Free energy of the three-state Potts antiferromagnet on the dice lattice with two types of bond

The infinite dice lattice has sites A, B and C in each cell (x,y). With a bare letter meaning cell 0, the bonds of type 1 are the translates of A–B, A–B(−1,0), B–C and B–C(−1,0); those of type 2 are the translates of A–B(0,−1) and B–C(0,−1). Each site has one of the colours a, b, c, and δᵢⱼ is 1 for equal colours and 0 otherwise. The Boltzmann weight has a factor (1/3)^δᵢⱼ for each bond of type 1 and (2/5)^δᵢⱼ for each bond of type 2. Z sums these weights on a box of N sites with free boundaries. Bound p = lim (ln Z)/N, which is −βf per site.

Bounds are rounded outwards (lower ones down, upper ones up). Gaps and percentages come from the printed numbers.

Give the states a, b, c independent probabilities (12/25, 1/25, 12/25) on A and C; (1/17, 15/17, 1/17) on B. By Gibbs–Bogoliubov, p is at least any state's entropy plus its mean log weight, here 0.70350 + 0.12235 ln(1/3) + 0.06118 ln(2/5), so p ≥ 0.5130.

Order the sites by y, then x, then letter, and write the weight as a product of one factor W per site, which depends on that site and on a few earlier ones, its shield. Summing over the last site turns its W into a number R(shield), and so on backwards, so each site multiplies Z by between min R and max R. Moving a positive factor from some sites in one W to their translates in another leaves p unchanged, and can make R more even. Each site is numbered 0, and its shield 1, 2, … is the first k of its list, but always includes those before the semicolon, with which it interacts.
A: B(−1,0), B(0,−1); C(−1,0), C(0,−1), B(1,−1), C(1,−1), B(2,−1), C(2,−1)
B: A, C(−1,0), C(0,−1); B(1,−1), C(1,−1), B(2,−1), B(−1,0), C(2,−1)
C: B; C(1,−1), B(2,−1), B(1,−1), C(2,−1), C(−1,0), B(3,−1), B(−1,0)
Shield states are listed up to permuting the colours.

With nothing moved, only the sites that interact with site 0 matter.
A: W = (1/3)^δ₀₁ · (2/5)^δ₀₂, so R(aa) = 2/15 + 2 = 32/15, R(ab) = 1/3 + 2/5 + 1 = 26/15.
B: W = (1/3)^(δ₀₁ + δ₀₂) · (2/5)^δ₀₃, so R(aaa) = 2/45 + 2 = 92/45, R(aab) = 1/9 + 2/5 + 1 = 68/45, R(aba) = R(abb) = 2/15 + 1/3 + 1 = 22/15, R(abc) = 2×1/3 + 2/5 = 16/15.
C: W = (1/3)^δ₀₁, and R = 1/3 + 2 = 7/3 always.
Hence 26/15 × 16/15 × 7/3 ≤ e^(3p) ≤ 32/15 × 92/45 × 7/3, and 0.487 ≤ p ≤ 0.774.

At k = 2, move factors from 2,3 of B to 0,2 of C.
A: W = (1/3)^δ₀₁ · (2/5)^δ₀₂, so R(aa) = 2/15 + 2 = 32/15, R(ab) = 1/3 + 2/5 + 1 = 26/15.
B: W = (1/3)^(δ₀₁ + δ₀₂) · (2/5)^δ₀₃ · (3/4)^δ₂₃, so R(aaa) = 1/30 + 2×3/4 = 23/15, R(aab) = 1/9 + 2/5 + 1 = 68/45, R(aba) = 2/15 + 1/3 + 1 = 22/15, R(abb) = 1/4 + 1/10 + 3/4 = 11/10, R(abc) = 2×1/3 + 2/5 = 16/15.
C: W = (1/3)^δ₀₁ · (4/3)^δ₀₂, so R(aa) = 4/9 + 2 = 22/9, R(ab) = 1/3 + 4/3 + 1 = 8/3.
Hence 26/15 × 16/15 × 22/9 ≤ e^(3p) ≤ 32/15 × 23/15 × 8/3, and 0.502 ≤ p ≤ 0.722.

At k = 4, move factors from 1,2 of A to 0,4 of B; 1,3 of A to 1,0 of C; 2,3 of A to 4,0 of C; 1,2 of B to 0,3 of A; 1,3 of B to 0,4 of A and 2,3 of B to 0,2 of C.
A: W = (1/3)^δ₀₁ · (2/5)^δ₀₂ · (5/6)^(−δ₀₄ + δ₁₂) · (15/14)^δ₁₃ · (16/15)^δ₂₃ · (5/4)^δ₀₃, so R(aaaa) = 44/21, R(aaab) = 10/63 + 8/7 + 20/21 = 142/63, R(aaba) = 2/15 + 25/24 + 5/6 = 241/120, R(aabb) = 79/36, R(aabc) = 155/72, R(abaa) = 57/28, R(abab) = 569/280, R(abac) = 121/56, R(abba) = 152/75, R(abbb) = 464/225, R(abbc) = 488/225, R(abca) = 41/20, R(abcb) = 619/300, R(abcc) = 67/30.
B: W = (1/3)^(δ₀₁ + δ₀₂) · (2/5)^δ₀₃ · (6/5)^(δ₀₄ − δ₁₃ − δ₂₃) · (4/5)^δ₁₂, so R(aaaa) = 1.141, R(aaab) = 1.247, R(aaba) = 1.227, R(aabb) = 1.273, R(aabc) = 1.369, R(abaa) = R(abbb) = 1.244, R(abab) = R(abba) = 1.278, R(abac) = R(abbc) = 0.111 + 0.278 + 1 = 1.389, R(abca) = R(abcb) = 2×0.400 + 0.333 = 1.133, R(abcc) = 1.147.
C: W = (1/3)^δ₀₁ · (14/15)^δ₀₁ · (15/16)^δ₀₄ · (6/5)^δ₀₂, so R(aaaa) = R(aaba) = 0.350 + 2 = 2.350, R(aaab) = R(aabb) = R(aabc) = 0.373 + 0.938 + 1 = 2.311, R(abaa) = R(abba) = R(abca) = 0.292 + 1.200 + 1 = 2.492, R(abab) = R(abbb) = R(abcb) = 0.311 + 1.125 + 1 = 2.436, R(abac) = R(abbc) = R(abcc) = 0.311 + 1.200 + 0.938 = 2.449.
Hence, rounding outwards, 241/120 × 1.133 × 2.310 ≤ e^(3p) ≤ 142/63 × 1.389 × 2.492, and 0.553 ≤ p ≤ 0.685.

Next, arbitrary moved factors are optimized for each side separately, the lower one by a local search. The upper bound is then the Markov entropy decomposition, which replaces the entropy per site by that of a site given its shield. Gaps are relative to Δ = p − 0.4067, the gain over uniformly random states, which is 0.221 at the midpoint of the best bounds.
k | shield states | p ≥ | p ≤ | gap/Δ | time
1 | 8 | 0.554 | 0.774 | 99.5% | 0.1 s
2 | 9 | 0.555 | 0.720 | 75% | 0.1 s
3 | 15 | 0.563 | 0.712 | 67% | 0.1 s
4 | 42 | 0.593 | 0.651 | 26% | 0.2 s
5 | 123 | 0.611 | 0.644 | 15% | 0.3 s
6 | 366 | 0.618 | 0.636 | 8.1% | 2 s
7 | 1,095 | 0.621 | 0.634 | 5.9% | 21 s
8 | 3,282 | 0.6243 | 0.6317 | 3.3% | 14 s

Adding C(0,−1) for A, B(1,−1) for B and B(1,−1) for C at k = 4 divides the gap by 2.6, while adding C(−1,0) for A and B(2,−1) for C at k = 3 removes 9.7% of it. The Bethe approximation, 0.6148, lies 4.3% of Δ below the best lower bound. At k = 6, the upper bound is 0.774 with nothing moved, no better with one-site factors, 0.652 with pairs, 0.637 with triples and 0.636 with four-site factors, as with all factors.

The local distribution that attains the k = 8 upper bound has, uncertified, ⟨δᵢⱼ⟩ = 0.117 on type 1 and ⟨δᵢⱼ⟩ = 0.138 on type 2, against 0.092 and 0.092 in the product state. With the weight (2/5)^(δᵢⱼ) changed to w^(δᵢⱼ), the bounds on p are these.
w | product state ≥ | k = 6 ≥ | k = 6 ≤
1/6 | 0.481 | 0.553 | 0.586
1/4 | 0.492 | 0.577 | 0.604
1/3 | 0.503 | 0.600 | 0.622
2/5 | 0.513 | 0.618 | 0.636
1/2 | 0.527 | 0.644 | 0.658
3/5 | 0.542 | 0.6707 | 0.6799
3/4 | 0.567 | 0.7082 | 0.7132